Proving the ground-state spin of a wheel with 7 spokes as a site energy varies

The eight sites have one orbital each, and the 14 bonds are 1–2–…–8, 1–7, 1–8, 2–8, 3–8, 4–8, 5–8 and 6–8. The Hamiltonian is H = −t Σ hᵢⱼ + Σ εᵢnᵢ + U Σ nᵢ↑nᵢ↓, where hᵢⱼ = Σσ (c†ᵢσ cⱼσ + h.c.) hops along a bond. Here t = −1 and U = 4, so energies are in units of |t|. The site energy εᵢ is 1 on sites 1, 2, 3, 4, 5, 6 and 7, and 0 elsewhere.

Let H(λ) be this Hamiltonian with the energy of sites 1, 2, 3 and 4 raised by λ. E(S) is the finite model's lowest energy with eight electrons and total spin S. Which spin is lowest at each point of 0 ≤ λ ≤ 5?

Lower bounds are rounded down, intervals where the spin is proved are rounded inwards, and those that contain a crossing outwards. Percentages come from the printed intervals.

Values on a grid prove nothing in between, but each E is a minimum of functions linear in λ, and so is concave. It therefore lies above the chord through any two lower bounds, between their points, and below the straight line ⟨H(λ)⟩ of any one trial state, whose slope is that state's occupation of the shifted sites. The lower bounds below come from verified Cholesky factorizations (the numbers of multiplets are 1764 for S = 0 and 2352 for S = 1; 36 s in all), and the lines from the lowest state at each point, rounded upwards.

λ | E(0) ≥ | line above E(0) | E(1) ≥ | line above E(1) | other spins ≥
0 | 1.1654 | 1.1655 + 3.8602λ | 1.0693 | 1.0694 + 3.8172λ | 2.4935
0.5 | 2.9606 | 1.2016 + 3.5183λ | 2.9330 | 1.1139 + 3.6383λ | 4.3121
1 | 4.6863 | 1.2996 + 3.3868λ | 4.7089 | 1.2417 + 3.4673λ | 6.0720
1.5 | 6.3493 | 1.4495 + 3.2666λ | 6.4019 | 1.4434 + 3.3058λ | 7.7848
2 | 7.9537 | 1.6518 + 3.151λ | 8.0149 | 1.7238 + 3.1457λ | 9.4541
2.5 | 9.4993 | 1.9255 + 3.0296λ | 9.5456 | 2.1103 + 2.9742λ | 11.0535
3 | 10.9798 | 2.3175 + 2.8875λ | 10.9858 | 2.6361 + 2.7833λ | 12.5122
3.4 | 12.1076 | 2.7689 + 2.7468λ | 12.0666 | 3.1585 + 2.6201λ | 13.6231
4 | 13.6785 | 3.7643 + 2.4786λ | 13.5648 | 4.0634 + 2.3754λ | 15.2079
5 | 15.9036 | 6.0042 + 1.98λ | 15.7457 | 5.7915 + 1.9909λ | 17.6790

The lines above E(1) from λ = 4 and 5 meet at λ ≈ 4.4944, at a height of 14.7394. The nearest rival chord, under E(0), is at 14.7786 there and clears both ends too, so S = 1 on that whole interval. Between λ = 0.5 and 1, the chord under E(0) minus the line 1.1139 + 3.6383λ above E(1) goes from 0.02755 to −0.0659, which gives S = 1 from 0.5 up to 0.64. Between λ = 1 and 0.5, the chord under E(1) minus the line 1.2996 + 3.3868λ above E(0) goes from 0.0225 to −0.0600, which gives S = 0 from 1 down to 0.87. The points were chosen one at a time, each near the middle of a long stretch that was still open. Using every interval's chords and the lines from its two ends, they decide this much:

point added | proved | share of the range left open
0 and 5 | S = 1 on (0, 0.11) and (4.84, 5) | 95%
2 | S = 1 on (0, 0.22) and (4.77, 5); S = 0 on (1.82, 2.1) | 85%
4 | S = 1 on (0, 0.22) and (3.77, 5); S = 0 on (1.82, 2.16) | 64%
3 | S = 1 on (0, 0.22) and (3.65, 5); S = 0 on (1.82, 2.33) and (2.94, 3.01) | 57%
1 | S = 1 on (0, 0.32) and (3.65, 5); S = 0 on (0.92, 1.27), (1.61, 2.33) and (2.94, 3.01) | 44%
3.4 | S = 1 on (0, 0.32) and (3.18, 5); S = 0 on (0.92, 1.27), (1.61, 2.33) and (2.94, 3.03) | 34%
2.5 | S = 1 on (0, 0.32) and (3.18, 5); S = 0 on (0.92, 1.27) and (1.61, 3.03) | 22%
0.5 | S = 1 on (0, 0.64) and (3.18, 5); S = 0 on (0.87, 1.27) and (1.61, 3.03) | 14%
1.5 | S = 1 on (0, 0.64) and (3.18, 5); S = 0 on (0.87, 3.03) | 7.6%

The triplet and the singlet cross somewhere in 0.64 ≤ λ ≤ 0.87. At λ = 1 their lines' slopes are 3.4673 and 3.3868, so raising λ favours the singlet. The singlet and the triplet cross somewhere in 3.03 ≤ λ ≤ 3.18. At λ = 3 their lines' slopes are 2.8875 and 2.7833, so raising λ favours the triplet.